Bounds from concavity in the Hubbard model of poly(1,3-cyclobutadienylene oxide)

An infinite chain of C4H2O units is modelled by one π orbital on each of the sites A, B, C, D (carbon); E (two-coordinate oxygen). Each cell's bonds, with the far end's cell offset in brackets, are of two types:
  α: A–B, A–D, B–C, C–D, with t = 2.4
  β: C–E, E–A(1), with t = 1.8
Coordination numbers are 3 for A and C, and 2 for B, D and E.

  H = −Σ_bonds t T_ij + Σ_sites [(U/2) q_i² + ε q_i],

with T_ij = Σ_σ (c†_iσ c_jσ + h.c.) and q_i = n_i − Z_i. Here U = 5; ε = 0, Z = 1 on A, B, C and D; ε = −2, Z = 2 on E. Energies are in eV. There are n = 7/5 electrons per site, or 7 per cell (the neutral chain has 6 per cell, so it is doped), and e is the ground-state energy per site. What do energy bounds at other values of U prove about w = ⟨∂H/∂U⟩ per site, in any ground state at U = 5?

Bounds on e and w are rounded outwards (lower ones down, upper ones up). Gaps come from the printed numbers.

Here w = 0.2⟨q_i² on A and C⟩ + 0.2⟨q_i² on B and D⟩ + 0.1⟨q_i² on E⟩, averaged over equivalent terms. The ground state at U = 5 is a trial state at any other U, so e(U) ≤ e(5) + (U − 5)w. A lower bound at a larger U therefore limits w from below, and one at a smaller U from above.

Lower bounds come from Anderson's argument. In a symmetry-averaged state equivalent terms have equal means, so one cell of H − μ Σ q_i has the same mean as any cluster operator h with the same total coefficient for each type of term. That mean is at least the lowest level of h over all particle numbers. The equivalent sites are A ~ C and B ~ D. The coefficients are optimized on the sites B0 C0 D0 E0, and then on C0 E0 A1 B1 C1 D1 E1 A2, there with T_ij and S_i·S_j allowed on further pairs (S_i the spin at i), in 6 s a point. Sites are named by position, so B1 is site B of cell 1. Upper bounds are from matrix-product states of bond dimension up to 56. The gap between the two is given relative to the energy that the upper bound gains over uncorrelated sites, filled at random so as to minimize just the on-site terms.

At U = 5, with sites numbered from 1 as listed, the coefficients on four sites, at μ = 1.39, round to
  h = −9.6(T_12 + T_23)/2 − 3.6 T_24 + 5 q_2² + 5(q_1² + q_3²)/2 + 2.5 q_4² − 3.39 q_4 − 2.78 q_2 − 2.78(q_1 + q_3)/2.
With 0, 1, 2, … electrons the lowest levels are about 32.34, 17.30, 4.39, −2.92, −8.26, −10.874, −10.878, −4.52, 4.44. The proved minimum gives e ≥ [−10.8776 + 1.39]/5 ≥ −1.8976. A separate certificate, not shown, has less rounded coefficients, and its own minimum over all particle numbers gives −1.8975.

At U = 10, the coefficients on four sites, at μ = 2.92, round to
  h = −9.6(T_12 + T_23)/2 − 3.6 T_24 + 10 q_2² + 10(q_1² + q_3²)/2 + 5 q_4² − 4.92 q_4 − 5.84 q_2 − 5.84(q_1 + q_3)/2.
The levels are about 61.52, 38.48, 18.90, 7.21, −2.09, −8.011, −8.015, −2.04, 8.32. The proved minimum gives e ≥ [−8.0148 + 2.92]/5 ≥ −1.0190. A separate certificate with less rounded coefficients gives −1.0189.

The table's other lower bounds, including all those on 8 sites, come from separate certificates that are not shown. Unless stated otherwise, what follows uses the better lower bound in each row.
U | lower bound, 4 sites | lower bound, 8 sites | upper bound | uncorrelated sites | gap
0 | −3.0011 | −2.3606 | – | – | –
1.25 | −2.6985 | −2.0314 | – | – | –
2.5 | −2.4147 | −1.7323 | −1.6949 | 0.2500 | 1.9%
3.75 | −2.1483 | −1.4615 | – | – | –
5 | −1.8975 | −1.2204 | −1.1935 | 0.5000 | 1.6%
7.5 | −1.4361 | −0.7970 | – | – | –
10 | −1.0189 | −0.4215 | −0.4040 | 1.0000 | 1.2%
15 | −0.2795 | 0.2434 | – | – | –
20 | 0.3777 | 0.8412 | – | – | –

The chords from U = 5 are:
  to 0: w ≤ (−1.1935 + 2.3606)/5 ≤ 0.234
  to 1.25: w ≤ (−1.1935 + 2.0314)/3.75 ≤ 0.224
  to 2.5: w ≤ (−1.1935 + 1.7323)/2.5 ≤ 0.216
  to 3.75: w ≤ (−1.1935 + 1.4615)/1.25 ≤ 0.215
  to 7.5: w ≥ (−0.7970 + 1.1935)/2.5 ≥ 0.158
  to 10: w ≥ (−0.4215 + 1.1935)/5 ≥ 0.154
  to 15: w ≥ (0.2434 + 1.1935)/10 ≥ 0.143
  to 20: w ≥ (0.8412 + 1.1935)/15 ≥ 0.135
So 0.158 ≤ w ≤ 0.215, from U = 7.5 and 3.75. The trial state has 0.182 (uncertified). With four sites the range is 0.104 to 0.362.

At U = 2.5 the best chords go to 5 and 0: w ≥ (−1.2204 + 1.6949)/2.5 ≥ 0.189 and w ≤ (−1.6949 + 2.3606)/2.5 ≤ 0.267, against 0.223 in the trial state.
At U = 10 the best chords go to 15 and 7.5: w ≥ (0.2434 + 0.4040)/5 ≥ 0.129 and w ≤ (−0.4040 + 0.7970)/2.5 ≤ 0.158, against 0.142 in the trial state.
Thus w falls by at least 0.031 from U = 2.5 to 10. Concavity also fills in the table: e(6.25) is at least the average of −1.2204 and −0.7970, so at least −1.0087, and at most −1.1935 + 1.25 × (0.215) ≤ −0.9247 eV.